A strict-correlation bound on the ground state of five electrons hopping on 12 sites of a body-centred cubic lattice

A finite lattice model has five spin-polarized electrons, at most one per site. With coordinates in units of 1/√3, the sites are A (3,1,0), B (1,3,0), C (1,5,0), D (2,0,1), E (0,2,1), F (2,2,1), G (2,4,1), H (1,1,2), J (3,1,2), K (3,3,2), L (3,5,2), M (0,0,3). The Coulomb pair energy 100/r is rounded to w = 100, 87, 61, 52, 50, 43, 40, 39, 35, 33, 29 at squared distances r² = 1, 4/3, 8/3, 11/3, 4, 16/3, 19/3, 20/3, 8, 9, 35/3. With n_i counting the particles on site i, the Hamiltonian is Ĥ = T + W, where W is the total repulsion and T hops with amplitude −t = −30 along the bonds AD, AF, BE, BF, BG, CG, DH, DJ, EH, FH, FJ, FK, GK, GL, HM. E₀ is its lowest eigenvalue.

Bounds are rounded outwards (lower ones down, upper ones up). Gaps come from the printed numbers.

The pair energies are
   B  C   D   E   F   G   H   J   K   L   M
A 61 39 100  52 100  52  61  87  61  39  40
B    87  52 100 100 100  61  50  61  50  40
C        33  52  52 100  39  35  50  61  29
D            61  87  43 100 100  52  33  61
E                87  61 100  52  52  40  61
F                    87 100 100 100  52  50
G                        52  52 100 100  35
H                            87  61  39 100
J                                87  43  52
K                                    87  40
L                                        29

Upper bounds. Without hopping, the best configuration (list of occupied sites) is ACELM, with repulsion 39 + 52 + 39 + 40 + 52 + 61 + 29 + 40 + 61 + 29 = 442, so E₀ ≤ 442. A trial vector from diagonalizing 792 states gives E₀ ≤ 328.98, with ⟨n⟩ = A 0.35, B 0.31, C 0.88, D 0.38, E 0.48, F 0.15, G 0.20, H 0.17, J 0.19, K 0.06, L 0.91, M 0.92. Gaps are relative to the 113.02 that hopping gains.

Lower bounds. For any potential u, Ĥ = (T + Σ u_i n_i) + (W − Σ u_i n_i). The first part describes free fermions, and is at least the sum of its lowest filled levels, which are rounded down here. The second is classical, and is at least its minimum over the 792 configurations.
1. Take u = 0. The filled levels sum to −90.26 − 58.78 − 35.93 − 21.71 − 11.75 = −218.43. The classical minimum is 442, at ACELM. So E₀ ≥ 223.57 (gap 93%).
2. Take the mean field of the trial occupations, Σ_{j≠i} w_ij ⟨n_j⟩, rounded and shifted: u = (69, 132, 29, 81, 91, 164, 169, 159, 97, 132, 14, 0). The filled levels sum to −6.96 + 5.63 + 23.59 + 25.20 + 64.97 = 112.43. The classical minimum is 670 − 661 = 9, at ABGHK (tied with BDGHK). So E₀ ≥ 121.43 (gap 184%).
3. Maximize over u, which is Kohn–Sham theory with the strictly correlated functional, and round: u = (13, 61, 20, 25, 39, 73, 88, 74, 26, 47, 17, 0). The filled levels sum to −44.70 − 11.48 − 10.23 + 11.16 + 18.56 = −36.69. The classical minimum is 537 − 185 = 352, at ABCHL (tied with 9 others). So E₀ ≥ 315.31 (gap 12%).

Before u is rounded, mixtures of the free ground states and of the classical minima share one density, A 0.40, B 0.30, C 0.77, D 0.38, E 0.42, F 0.20, G 0.24, H 0.20, J 0.22, K 0.13, L 0.86, M 0.87 (uncertified; rounding makes them total 4.99). The determinant of the filled levels is itself a trial state, with energy at most 333.9. The gap of 13.67 has two sources: the trial vector lies 2.75 above step 3's sum of levels and 10.92 above its classical minimum. Eight of the vector's likeliest configurations are
configuration | repulsion W | Σu | W − Σu above its minimum | probability
ACELM | 442 | 89 | 1 | 0.115
CDELM | 460 | 101 | 7 | 0.110
BCDLM | 475 | 123 | 0 | 0.087
ABCLM | 475 | 111 | 12 | 0.066
CEJLM | 454 | 102 | 0 | 0.066
BCJLM | 476 | 124 | 0 | 0.045
CDFLM | 487 | 135 | 0 | 0.034
CEFLM | 513 | 149 | 12 | 0.029

Changing the hopping, with u optimized anew and each gap relative to that hopping's gain:
t | E₀ ≥, with u = 0 | E₀ ≥, best u | E₀ ≤ | gap
2 | 427.4 | 441.115 | 441.319 | 30%
5 | 405.5 | 436.22 | 437.65 | 33%
20 | 296.3 | 372.27 | 381.98 | 16%
30 | 223.5 | 315.31 | 328.98 | 12%
50 | 77.9 | 191.11 | 210.06 | 8.2%
200 | −1014.1 | −858.56 | −826.11 | 2.6%